Quantum Max Cut on a graph with 7 vertices and 11 edges

On 7 qubits, hᵢⱼ = (1 − SWAPᵢⱼ)/2 projects on a singlet. Bound the top eigenvalue λ of Σ hᵢⱼ over the 11 edges 1–2, 1–3, 2–3, 2–5, 2–7, 3–4, 3–7, 4–5, 5–6, 5–7, 6–7.

Bounds are rounded outwards (lower ones down, upper ones up). Percentages come from the printed bounds, and the share of λ that the matching achieves is rounded down.

Any state's score bounds λ from below. A maximum cut, {1,2,4,6,7} | {3,5}, misses 1–2, 2–7, 6–7, and scores 8/2 as a product state. Singlets on the matching 2–7, 3–4, 5–6 leave 1/4 on the other edges, and score 3 + 8/4 = 5.

From above, a star of d edges has Σh ≤ (d+1)/2, so the positive parts of 2⟨h⟩ − 1 form a fractional matching. Its dual, yᵢ + yⱼ ≥ 1 with y = 1/2 on every vertex, gives λ ≤ (11 + 3.5)/2 = 7.25.

Squares of Hermitian operators are nonnegative, and expand by h² = h and {hᵢⱼ, hᵢₖ} = (hᵢⱼ + hᵢₖ − hⱼₖ)/2. Images are under (1 6)(2 7)(3 5).
  (9 − 5h₁₂ − 2h₂₃ − 4(h₂₅ + h₂₇))² = 81 − 40h₁₂ − 19h₂₃ − 34(h₂₅ + h₂₇) − 5h₁₃ − 10(h₁₅ + h₁₇) − 4(h₃₅ + h₃₇) − 8h₅₇, weight 8, 2 images
  (10 − 5(h₁₃ + h₃₄ + h₃₇) − 2h₂₃)² = 100 − 45(h₁₃ + h₃₄ + h₃₇) − 21h₂₃ − 5(h₁₂ + h₂₄ + h₂₇) − 12.5(h₁₄ + h₁₇ + h₄₇), weight 7, 2 images
  (3 − 2(h₃₄ + h₄₅))² = 9 − 6(h₃₄ + h₄₅) − 2h₃₅, weight 50
  (3 − 2(h₁₂ + h₁₃ + h₂₃))² = 9 − 6(h₁₂ + h₁₃ + h₂₃), weight 44, 2 images
The weighted sum is ≥ 0, with constant 2×8×81 + 2×7×100 + 50×9 + 2×44×9 = 3938. Dropping non-edges, each coefficient of −h should reach 619:
  1–2, 6–7: 8×40 + 7×5 + 44×6 = 619
  1–3, 5–6: 8×5 + 7×45 + 44×6 = 619
  2–3, 5–7: 8×19 + 8×8 + 7×21 + 44×6 = 627
  2–5, 3–7: 8×34 + 8×4 + 7×45 = 619
  2–7: 2×8×34 + 2×7×5 = 614, short by 5
  3–4, 4–5: 7×45 + 50×6 = 615, short by 4 each
Since h ≤ 1, λ ≤ (3938 + 13)/619 < 6.3829.

Diagonalization certifies 5.83752 ≤ λ ≤ 5.83753. Measured from the lower end, the stars are 24% off and these squares 9.3%. At level k of a hierarchy, a semidefinite program finds the best sum of squares of degree-k polynomials in Paulis or swaps:
  Pauli level 1 (12 moments): λ ≤ 7.8749, 35% off
  swap level 1 (69 moments): λ ≤ 5.9937, 2.7% off
  Pauli level 2 (69 moments): λ ≤ 5.9062, 1.2% off
  swap level 2 (125 moments, 0.8 s): λ ≤ 5.83753, <0.001% off

Uncertified ⟨h⟩ at swap level 1 (in brackets, the top eigenstate), for one edge of each symmetry class: 0.65 (0.54) on 1–2, 0.55 (0.69) on 1–3, 0.26 (0.21) on 2–3, 0.60 (0.56) on 2–5, 0.52 (0.64) on 2–7, 0.67 (0.61) on 3–4. The relaxation puts 7.641 on the 21 pairs within {1…7}, where a total spin ≥ 1/2 allows (7 − 1)(7 + 3)/8 = 7.5. That constraint alone gives 5.9570, closing 23% of the gap.

Total spin 7/2 scores 0. For each lower total spin S, the top eigenvalue, and its bound from swap level 1 with ⟨hS²⟩ = S(S+1)⟨h⟩ imposed:
  S = 5/2, irrep [6,1], dimension 7 − 1 = 6: x/2 ≈ 2.956, where x³ − 11x² + 36x − 35 = 0; bound 2.957
  S = 3/2, irrep [5,2], dimension 21 − 7 = 14: 5.035; bound 5.058
  S = 1/2, irrep [4,3], dimension 35 − 21 = 14: 5.838; bound 5.942
Only S = 1/2 has a bound reaching λ.

By the printed squares alone, the matching achieves 5/6.3829 ≥ 78.3% of λ.